Which types of cubic operator raise the lower bound

Example 1: acetylene beside beryllium dihydride, 2.20 Å apart (singlet), in the valence orbitals of 6-31G

Acetylene beside beryllium dihydride, stacked in parallel 2.20 Å apart (atoms 1 to 4 are the first one's). Its nuclei are fixed at these points, in Å:
C1 0 0.597 −0.66
C2 0 −0.597 −0.66
H3 0 1.647 −0.66
H4 0 −1.647 −0.66
Be 0 0 1.54
H6 0 −1.279 1.54
H7 0 1.279 1.54
We keep 14 electrons in 16 localized RHF/6-31G valence orbitals, freeze 6 core electrons and leave out everything beyond the span of the intrinsic atomic orbitals (built on a minimal ANO-RCC basis, with the valence p shell on Be). Filled in Hartree–Fock: 1 = σ(C1–C2), 2 = π(C1–C2), 3 = πx(C1–C2), 4 = σ(C1–H3), 5 = σ(C2–H4), 6 = σ(Be–H6), 7 = σ(Be–H7). Empty: 8 = σ*(C1–C2), 9 = π*(C1–C2), 10 = πx*(C1–C2), 11 = σ*(C1–H3), 12 = σ*(C2–H4), 13 = px(Be), 14 = pz(Be), 15 = σ*(Be–H6), 16 = σ*(Be–H7).

H is the Hamiltonian in these orbitals, defined by its integrals rounded to doubles, and E₀ is its lowest singlet energy, in this finite basis and not the continuum. Energies are in millihartree, measured from the Hartree–Fock energy, rounded to −92.53496 hartree. Hartree–Fock means the solution that our iterations reach, which need not be the lowest. Bounds are proved, rounding errors included, and other numbers are only computed. The bounds are rounded outwards, and the windows between them come from the printed numbers, as do percentages. A solve can stop short of its optimum, usually by under 0.1 millihartree, so two solves of the same program can differ slightly.

A lower bound L comes from a semidefinite program that writes H − L as a sum of squares, plus terms that vanish at this electron number and spin. The P, Q and G conditions supply the squares O†O in which O is a sum of terms a_p a_q (P), of terms a†_p a†_q (Q), or of terms a†_p a_q and a constant (G). The T2′ condition supplies (C + u)†(C + u) + (C + v)(C + v)†, whose three-body parts cancel. Here C is a sum of cubic terms a†_p a_q a_r, and u and v are sums of single annihilators. We use the doublet part of T2′, in which C has spin ½ and is a sum of terms E_pq a_r, where E_pq = a†_p↑ a_q↑ + a†_p↓ a_q↓. The dual program minimizes the energy over one- and two-electron density matrices that give the vanishing terms a zero mean and no allowed square a negative one. No real state need have these relaxed density matrices. A square's mean is a quadratic form in its coefficients, so each condition says that this form's matrix has no negative eigenvalue. To write it, we normal-order the terms with respect to Hartree–Fock, and count distinct products of spin-orbital operators as orthonormal.

An upper bound comes from a trial state, for which we try two or more choices of orbitals and starting point, suggested by a rough solve with T2′, and keep the most promising. Apart from the bound, we compute the state's second-order perturbation correction, from a random sample of its terms if there are too many to sum.

A selected-CI trial state of about 1 million determinants in localized orbitals gives E₀ ≤ −179.8, and second-order perturbation theory would lower its energy by 0.01. P, Q and G give E₀ ≥ −225.9, so the window between the bounds is 46.1 wide.

The whole T2′ matrix has rows for 16³ = 4096 index triples pqr. It gives E₀ ≥ −181.6, a window of 1.8. We now build it up by type, with u and v ranging over all orbitals. We sort the orbitals into classes: c = 2, 3, 9, 10 (most correlated, with an occupation in the trial state more than 0.06 from Hartree–Fock's); f = 1, 4–7 (other filled); e = 8, 11–16 (other empty). A pattern such as e†ce stands for the terms a†_p a_q a_r with p in e, one of q and r in c and the other in e, and ∗ is any orbital. Each round tries adding each of several patterns, and keeps the one that gains most per new triple. We stop after 11 rounds, or sooner if we have 94% of the whole matrix's gain or fewer than three candidates.

Before trying a change, we find the lowest and the fifth-lowest eigenvalue of the enlarged T2′ matrix at the present relaxed density matrices, in thousandths. A negative eigenvalue is a violation, and any above −0.05 is shown as 0.

We consider the patterns with at most one ∗. A round's candidates are those that hold under 45% of all triples and would add something, counting as one any that would add the same triples. If that makes 20 or more, we cut them down to those that would add at least 10% to our triples, or at least 2% of all triples. If there are more than twelve candidates, we make a quick estimate of the lowest eigenvalue with each, and try the seven with the lowest ratio of that to (new triples)^0.6, and four others at random.

Round 1. We try 11 of the 33 candidates.
pattern | new triples | lowest eigenvalue | fifth
c†cc | 64 | −3.2 | −1.3
c†cf | 160 | −3.3 | −1.8
c†ce | 224 | −6.7 | −2.7
c†c∗ | 448 | −8.4 | −6.1
f†c∗ | 560 | −5.0 | −3.9
f†fe | 350 | −5.6 | −4.0
f†e∗ | 875 | −8.7 | −5.1
e†fe | 490 | −4.5 | −2.7
∗†cc | 256 | −4.8 | −3.7
∗†ce | 896 | −7.2 | −4.3
∗†ee | 784 | −8.8 | −1.5
Gains (here and below, from the unrounded bounds), largest first: f†e∗ 4.5, c†c∗ 3.6, f†fe 2.7, e†fe 2.3, ∗†ce 1.8, ∗†ee 1.7, f†c∗ 1.2, ∗†cc 0.66, c†ce 0.52, c†cf 0.27, c†cc 0.07.
We add c†c∗, which makes 448 triples and gives E₀ ≥ −222.3, a window of 42.5.

Round 2, with c†c∗. We try 11 of the 29 candidates.
pattern | new triples | lowest eigenvalue | fifth
c†ff | 100 | −6.5 | −1.9
c†f∗ | 380 | −9.9 | −4.7
c†ee | 196 | −6.2 | −1.2
f†cc | 80 | −5.1 | −2.7
f†c∗ | 560 | −11.4 | −5.3
f†ff | 125 | −6.0 | −3.4
e†cc | 112 | −6.4 | −3.3
e†ff | 175 | −7.2 | −2.5
e†ee | 343 | −5.6 | −2.6
∗†cc | 192 | −6.8 | −4.7
∗†ee | 784 | −12.8 | −6.6
Gains, largest first: ∗†ee 13.3, f†c∗ 6.4, e†ff 5.9, c†f∗ 5.3, f†ff 3.9, ∗†cc 3.9, e†ee 2.9, f†cc 2.1, e†cc 2.0, c†ff 1.6, c†ee 1.4.
We add e†ff, which makes 623 triples and gives E₀ ≥ −216.4, a window of 36.6.

Round 3, with c†c∗ and e†ff. We try 11 of the 28 candidates.
pattern | new triples | lowest eigenvalue | fifth
c†ff | 100 | −6.7 | −2.6
c†fe | 280 | −6.1 | −3.6
c†f∗ | 380 | −9.5 | −5.7
c†ee | 196 | −4.6 | −1.6
f†cc | 80 | −4.6 | −2.2
f†ff | 125 | −4.6 | −2.5
e†cc | 112 | −6.7 | −2.6
e†fe | 490 | −5.3 | −4.0
∗†cc | 192 | −6.9 | −4.1
∗†ff | 225 | −7.0 | −4.6
∗†ee | 784 | −11.3 | −5.6
Gains, largest first: ∗†ee 11.2, c†f∗ 7.6, e†fe 6.6, ∗†ff 6.4, ∗†cc 5.0, c†fe 4.6, e†cc 3.4, c†ff 3.2, f†ff 3.2, f†cc 2.6, c†ee 1.6.
We add f†cc, which makes 703 triples and gives E₀ ≥ −213.8, a window of 34.0.

Round 4, with c†c∗, e†ff and f†cc. We try 11 of the 26 candidates.
pattern | new triples | lowest eigenvalue | fifth
c†ff | 100 | −5.4 | −2.0
c†f∗ | 380 | −7.4 | −4.6
c†e∗ | 476 | −6.0 | −4.1
f†c∗ | 480 | −6.7 | −4.2
f†ff | 125 | −4.8 | −2.2
f†ee | 245 | −5.7 | −2.0
e†cc | 112 | −4.8 | −2.4
e†ce | 392 | −3.7 | −3.0
e†c∗ | 784 | −11.8 | −7.8
e†fe | 490 | −7.0 | −4.4
∗†ff | 225 | −5.7 | −4.3
Gains, largest first: e†c∗ 11.3, e†fe 10.0, c†f∗ 6.4, ∗†ff 6.1, c†e∗ 5.7, f†ee 5.6, f†c∗ 4.8, f†ff 3.8, c†ff 2.7, e†ce 2.5, e†cc 2.4.
We add f†ff, which makes 828 triples and gives E₀ ≥ −210.0, a window of 30.2.

Round 5, with c†c∗, e†ff, f†cc and f†ff. We try 11 of the 24 candidates.
pattern | new triples | lowest eigenvalue | fifth
c†ff | 100 | −4.1 | −1.9
c†ee | 196 | −4.8 | −2.2
f†ce | 280 | −4.4 | −2.4
f†c∗ | 480 | −6.0 | −4.0
f†fe | 350 | −4.9 | −3.7
f†ee | 245 | −8.5 | −3.3
f†e∗ | 875 | −11.5 | −5.8
e†cc | 112 | −5.0 | −2.3
e†c∗ | 784 | −11.1 | −7.6
∗†fe | 1120 | −7.0 | −6.3
∗†ee | 784 | −12.1 | −6.0
Gains, largest first: f†e∗ 13.9, ∗†fe 13.7, e†c∗ 13.0, ∗†ee 12.7, f†ee 5.4, f†fe 5.0, f†c∗ 4.6, c†ee 3.2, e†cc 2.7, f†ce 2.6, c†ff 2.3.
We add e†cc, which makes 940 triples and gives E₀ ≥ −207.4, a window of 27.6.

Round 6, with c†c∗, e†ff, f†cc, f†ff and e†cc. We try 11 of the 23 candidates.
pattern | new triples | lowest eigenvalue | fifth
c†ff | 100 | −3.5 | −1.6
c†ee | 196 | −3.7 | −1.7
f†c∗ | 480 | −5.9 | −4.3
f†fe | 350 | −5.2 | −3.4
f†ee | 245 | −8.1 | −2.7
f†e∗ | 875 | −11.3 | −5.9
e†cf | 280 | −8.4 | −4.6
e†c∗ | 672 | −9.3 | −6.3
e†ee | 343 | −5.0 | −2.4
∗†cf | 480 | −9.4 | −5.0
∗†ee | 784 | −11.3 | −5.5
Gains, largest first: f†e∗ 13.7, ∗†ee 11.2, e†c∗ 10.3, ∗†cf 9.3, e†cf 8.0, f†fe 5.7, f†c∗ 5.2, f†ee 5.0, e†ee 3.1, c†ee 3.0, c†ff 2.5.
We add e†cf, which makes 1220 triples and gives E₀ ≥ −199.3, a window of 19.5.

Round 7, with c†c∗, e†ff, f†cc, f†ff, e†cc and e†cf. We try 11 of the 19 candidates.
pattern | new triples | lowest eigenvalue | fifth
c†ff | 100 | −4.0 | −1.9
c†f∗ | 380 | −5.4 | −3.8
f†ce | 280 | −4.3 | −1.4
f†fe | 350 | −5.3 | −3.0
f†f∗ | 550 | −6.2 | −3.5
f†ee | 245 | −6.7 | −1.9
f†e∗ | 875 | −9.7 | −5.4
e†fe | 490 | −5.1 | −4.0
e†ee | 343 | −5.6 | −3.2
e†e∗ | 1225 | −8.2 | −6.2
∗†ee | 784 | −8.5 | −5.3
Gains, largest first: e†e∗ 9.7, f†e∗ 8.9, ∗†ee 7.2, e†fe 6.6, c†f∗ 5.8, f†f∗ 5.2, c†ff 4.0, f†fe 4.0, f†ee 3.7, e†ee 2.8, f†ce 1.8.
We add c†ff, which makes 1320 triples and gives E₀ ≥ −195.3, a window of 15.5.

Round 8, with c†c∗, e†ff, f†cc, f†ff, e†cc, e†cf and c†ff. We try 11 of the 17 candidates.
pattern | new triples | lowest eigenvalue | fifth
c†fe | 280 | −2.9 | −2.3
f†fe | 350 | −4.6 | −2.7
f†f∗ | 550 | −6.3 | −3.4
f†ee | 245 | −6.2 | −1.8
f†e∗ | 875 | −7.9 | −4.4
e†ce | 392 | −3.6 | −2.7
e†fe | 490 | −4.4 | −3.6
e†ee | 343 | −4.5 | −3.1
e†e∗ | 1225 | −7.7 | −5.8
∗†fe | 1120 | −7.0 | −5.2
∗†ee | 784 | −8.0 | −4.7
Gains, largest first: ∗†fe 8.6, e†e∗ 8.5, f†e∗ 6.7, ∗†ee 6.2, e†fe 5.9, f†f∗ 4.0, f†ee 3.2, f†fe 3.0, e†ee 2.5, e†ce 2.0, c†fe 1.8.
We add f†ee, which makes 1565 triples and gives E₀ ≥ −192.1, a window of 12.3.

Round 9, with c†c∗, e†ff, f†cc, f†ff, e†cc, e†cf, c†ff and f†ee. We try 11 of the 16 candidates.
pattern | new triples | lowest eigenvalue | fifth
c†fe | 280 | −2.5 | −1.8
c†ee | 196 | −2.0 | −0.4
f†ce | 280 | −1.6 | −0.8
f†c∗ | 480 | −2.7 | −1.8
f†f∗ | 550 | −4.2 | −1.8
f†e∗ | 630 | −3.5 | −1.4
e†ce | 392 | −3.4 | −2.0
e†fe | 490 | −3.4 | −2.6
e†ee | 343 | −2.8 | −1.7
e†e∗ | 1225 | −5.6 | −4.0
∗†ce | 672 | −4.5 | −3.0
Gains, largest first: e†e∗ 6.6, e†fe 4.6, f†e∗ 3.6, f†f∗ 3.2, ∗†ce 2.9, f†c∗ 2.1, e†ee 2.1, e†ce 1.6, c†fe 1.5, f†ce 1.2, c†ee 1.1.
We add e†fe, which makes 2055 triples and gives E₀ ≥ −187.6, a window of 7.8.

Round 10, with c†c∗, e†ff, f†cc, f†ff, e†cc, e†cf, c†ff, f†ee and e†fe. We try 11 of the 15 candidates.
pattern | new triples | lowest eigenvalue | fifth
c†fe | 280 | −2.2 | −1.2
c†ee | 196 | −1.6 | −0.3
c†e∗ | 476 | −2.4 | −1.3
f†cf | 200 | −2.0 | −0.9
f†c∗ | 480 | −2.8 | −1.6
f†f∗ | 550 | −2.9 | −1.4
e†ce | 392 | −2.5 | −1.7
e†e∗ | 735 | −3.0 | −2.4
∗†ce | 672 | −3.5 | −2.4
∗†fe | 630 | −2.3 | −1.3
∗†ee | 539 | −2.3 | −1.1
Gains, largest first: ∗†ce 2.6, f†c∗ 2.2, ∗†fe 2.1, c†e∗ 2.0, e†e∗ 2.0, f†f∗ 1.9, ∗†ee 1.7, e†ce 1.4, c†fe 1.2, f†cf 0.98, c†ee 0.91.
We add f†cf, which makes 2255 triples and gives E₀ ≥ −186.6, a window of 6.8.

Round 11, with c†c∗, e†ff, f†cc, f†ff, e†cc, e†cf, c†ff, f†ee, e†fe and f†cf.
pattern | new triples | lowest eigenvalue | fifth
c†fe | 280 | −1.1 | −0.7
c†ee | 196 | −1.4 | −0.2
c†e∗ | 476 | −1.7 | −0.9
f†ce | 280 | −1.2 | −0.7
f†fe | 350 | −1.2 | −0.3
f†e∗ | 630 | −1.3 | −0.8
e†ce | 392 | −2.3 | −1.6
e†ee | 343 | −1.2 | −0.8
e†e∗ | 735 | −2.8 | −2.2
∗†ce | 672 | −2.9 | −2.2
∗†fe | 630 | −1.4 | −0.8
∗†ee | 539 | −2.1 | −0.9
Gains, largest first: ∗†ce 3.0, e†e∗ 2.4, e†ce 1.9, f†e∗ 1.9, c†e∗ 1.7, ∗†fe 1.7, ∗†ee 1.5, f†ce 1.2, f†fe 0.95, c†fe 0.94, e†ee 0.84, c†ee 0.83.
We add e†ce, which makes 2647 triples and gives E₀ ≥ −184.7, a window of 4.9.

So 65% of the triples gain 41.2 of the possible 44.3, or 93%.

Example 2: ozone with its O1–O2–O3 angle at 115°, in 6-31G

The definitions and methods carry over from above, with every symbol now referring to this example.

Ozone (O₃, SMILES O=[O+][O-], with its heavy atoms numbered from the left), with its O1–O2–O3 angle set to 115°. Its nuclei are fixed at these points, in Å:
O1 0 −1.043 0.221
O2 0 0 −0.443
O3 0 1.043 0.221
We keep 18 electrons in 24 localized RHF/6-31G orbitals, and freeze 6 core electrons. Filled in Hartree–Fock: 1 = s(O1), 2 = p(O1), 3 = σ(O1–O2), 4 = πx(O1–O2), 5 = sp(O2), 6 = σ(O2–O3), 7 = πx(O2–O3), 8 = s(O3), 9 = p(O3). Empty: 10 = σ*(O1–O2), 11 = πx*(O1–O2–O3), 12 = σ*(O2–O3). Outer (empty, and beyond the valence shells): 13–16 = s, px, py, pz on O1; 17–20 = s, px, py, pz on O2; 21–24 = s, px, py, pz on O3.

Energies are in millihartree, measured from the Hartree–Fock energy, rounded to −224.13626 hartree.

A selected-CI trial state of about 1 million determinants in natural orbitals gives E₀ ≤ −446.8, and second-order perturbation theory would lower its energy by 6.1. P, Q and G give E₀ ≥ −561.4, so the window between the bounds is 114.6 wide.

The whole T2′ matrix has rows for 24³ = 13824 index triples pqr. It gives E₀ ≥ −458.3, a window of 11.5. We now build it up by type, with u and v ranging over all orbitals. We sort the orbitals into classes: c = 4, 7, 11 (most correlated, with an occupation in the trial state more than 0.1 from Hartree–Fock's); f = 1–3, 5, 6, 8, 9 (other filled); e = 10, 12–24 (other empty). Each round tries adding each of several patterns, and keeps the one that gains most.

We consider the patterns with a class for every index and, since their lowest eigenvalues all look small beside the whole matrix's gain, also those with two ∗. If there are more than twelve candidates, we make a quick estimate of the lowest eigenvalue with each, and try the seven with the lowest estimates, and four others at random.

Round 1. We try 11 of the 21 candidates.
pattern | new triples | lowest eigenvalue | fifth
c†fe | 588 | −4.4 | −2.7
f†fe | 1372 | −6.0 | −3.2
f†ee | 1372 | −3.9 | 0
e†cc | 126 | 0 | 0
e†cf | 588 | −1.1 | 0
e†ff | 686 | −2.4 | −0.7
e†fe | 2744 | −6.2 | −3.4
e†ee | 2744 | −1.0 | −0.5
c†∗∗ | 1728 | −8.6 | −6.7
∗†c∗ | 3240 | −24.5 | −14.4
f†∗∗ | 4032 | −17.1 | −9.9
Gains (here and below, from the unrounded bounds), largest first: ∗†c∗ 23.9, f†∗∗ 15.4, e†fe 5.7, c†∗∗ 3.1, f†fe 2.9, f†ee 1.2, e†ff 0.94, c†fe 0.53, e†ee 0.15, e†cf 0.04, e†cc 0.00.
We add ∗†c∗, which makes 3240 triples and gives E₀ ≥ −537.5, a window of 90.7.

Round 2, with ∗†c∗.
pattern | new triples | lowest eigenvalue | fifth
c†ff | 147 | −2.5 | −1.6
c†fe | 588 | −5.2 | −2.3
c†ee | 588 | −4.9 | −0.7
f†ff | 343 | −6.3 | −3.6
f†fe | 1372 | −10.3 | −3.8
f†ee | 1372 | −11.9 | −6.4
e†ff | 686 | −17.5 | −4.6
e†fe | 2744 | −7.8 | −4.8
e†ee | 2744 | −5.4 | −2.4
c†∗∗ | 1323 | −9.9 | −3.8
f†∗∗ | 3087 | −17.4 | −12.0
Gains, largest first: f†∗∗ 37.0, e†ff 24.4, e†fe 21.7, f†ee 18.2, f†fe 14.1, c†∗∗ 7.9, f†ff 6.9, e†ee 6.9, c†fe 3.7, c†ff 3.2, c†ee 2.2.
We add f†∗∗, which makes 6327 triples and gives E₀ ≥ −500.6, a window of 53.8.

Round 3, with ∗†c∗ and f†∗∗.
pattern | new triples | lowest eigenvalue | fifth
c†ff | 147 | −0.6 | −0.2
c†fe | 588 | −0.6 | −0.4
c†ee | 588 | −2.3 | −1.4
e†ff | 686 | −6.7 | −1.9
e†fe | 2744 | −2.8 | −2.3
e†ee | 2744 | −3.1 | −2.0
c†∗∗ | 1323 | −2.6 | −1.5
Gains, largest first: e†ff 18.5, e†fe 14.9, e†ee 10.8, c†∗∗ 10.1, c†ee 7.7, c†fe 2.3, c†ff 1.3.
We add e†ff, which makes 7013 triples and gives E₀ ≥ −482.1, a window of 35.3.

Round 4, with ∗†c∗, f†∗∗ and e†ff.
pattern | new triples | lowest eigenvalue | fifth
c†ff | 147 | −1.2 | −0.2
c†fe | 588 | −0.5 | −0.3
c†ee | 588 | −2.0 | −1.0
e†fe | 2744 | −3.6 | −2.0
e†ee | 2744 | −2.6 | −1.6
c†∗∗ | 1323 | −2.1 | −1.1
Gains, largest first: e†fe 16.5, c†∗∗ 8.4, e†ee 6.9, c†ee 6.2, c†fe 1.9, c†ff 1.8.
We add e†fe, which makes 9757 triples and gives E₀ ≥ −465.6, a window of 18.8.

Round 5, with ∗†c∗, f†∗∗, e†ff and e†fe.
pattern | new triples | lowest eigenvalue | fifth
c†ff | 147 | −0.9 | −0.1
c†fe | 588 | −0.3 | −0.2
c†ee | 588 | −1.0 | −0.3
e†ee | 2744 | −1.5 | −0.4
c†∗∗ | 1323 | −1.1 | −0.8
Gains, largest first: c†∗∗ 4.9, c†ee 2.9, e†ee 2.1, c†ff 1.4, c†fe 1.4.
We add c†∗∗, which makes 11080 triples and gives E₀ ≥ −460.7, a window of 13.9.

So 80% of the triples gain 100.7 of the possible 103.1, or 98%.